Torsional levels of 3-nitropyridine

Let φ be the O–N–C–C(also bonded to H and N) dihedral angle of 3-nitropyridine (SMILES O=[N+]([O-])c1cccnc1). In cm⁻¹, on 2π-periodic functions,

H = −F d²/dφ² + V, F = 0.641, V = 577 − 708 cos 2φ + 120 cos 4φ + 11 cos 6φ.

V was fitted to MP2/def2-TZVP energies along a relaxed scan (rms error 2 cm⁻¹), and F to the inverse reduced moment of inertia; the rounded numbers define H. Let E₀ < E₁ < … be the levels whose states are even in φ and have period π. Bound the ground level E₀ and the spacings above it, and find what they prove about the shape of 3-nitropyridine. All claims are about this model, not about experiment.

Bounds, including derived ones, the tabulated min U and any figure marked "at least" or "at most", are rounded outwards (lower ones down, upper ones up). Percentages come from the printed numbers.

Between 0° and 90°, V peaks at 90° (1394.0). The well at 0° has V = 0.00 and V″ = 516.00, so its harmonic quantum is √(2·0.641·516.00) = 25.72 and its harmonic ground level 12.86.

For any S(φ), Barta's inequality with exp S gives E₀ ≥ min U, where U = V − 0.641(S″ + S′²). A cosine series S makes U a polynomial in cos 2φ, whose minimum is checked by Sturm's theorem.

S = 5.5 cos 2φ gives U ≈ 538.22 − 693.90 cos 2φ + 158.78 cos 4φ + 11.00 cos 6φ, with the minimum 13.20 at 9°.

S = 12.6002 cos 2φ − 1.71903 cos 4φ gives a U with the minima 14.6656 at 7° and 14.6661 at 24°.

S = 12.11879 cos 2φ − 1.51686 cos 4φ − 0.03647 cos 6φ gives a U with the minima 14.67186 at 6° and 14.67215 at 18°.

cosines in S | best min U found | distance to the upper bound 14.676366, relative to the zero-point energy 14.7 | time
1 | 13.1 | 11% | 80 ms
2 | 14.665 | 0.077% | 100 ms
3 | 14.6718 | 0.031% | 200 ms
4 | 14.67607 | 0.0020% | 300 ms

Excited levels need another argument. Keep cos mφ for even m ≤ M. Within the omitted waves H ≥ 0.641m², and only the first 3 of them couple back, so a finite matrix bounds every level from below. That floor passes E₁ only from m ≈ √(82.67/0.641) = 11.4. The upper ends are Ritz values, and the results after this table use M = 40. Rows that would repeat the one above are left out.

M | E₀ | E₁ | time
8 | [−132, 17] | [18, 151] | 5 ms
16 | [5.6, 14.7] | [14, 83] | 7 ms
24 | [14.676365, 14.676366] | [82.67418, 82.67452] | 9 ms
32 | [14.676365, 14.676366] | [82.674434, 82.674435] | 10 ms

In this table Barta's bound with 4 cosines is passed at M = 24. The lowest harmonic level, 12.86, is too low by at least 1.8.

With E₁ in [82.674434, 82.674435], the spacing E₁ − E₀ is 67.998 to 67.999. The same truncation works in the other sectors, where the bounds are subtracted before rounding. Among sin mφ with even m, the lowest level is 31.925 to 31.926 above E₀. Among cos mφ with odd m, the lowest level is at most 6×10⁻¹⁰ above E₀. Among sin mφ with odd m, the lowest level is 31.925 to 31.926 above E₀. E₀ is about 1379.3 below the lowest peak, at 90°.

Gaps and ratios use the printed bounds unless stated. Intermediate decimals and uncertified values are each rounded from full precision.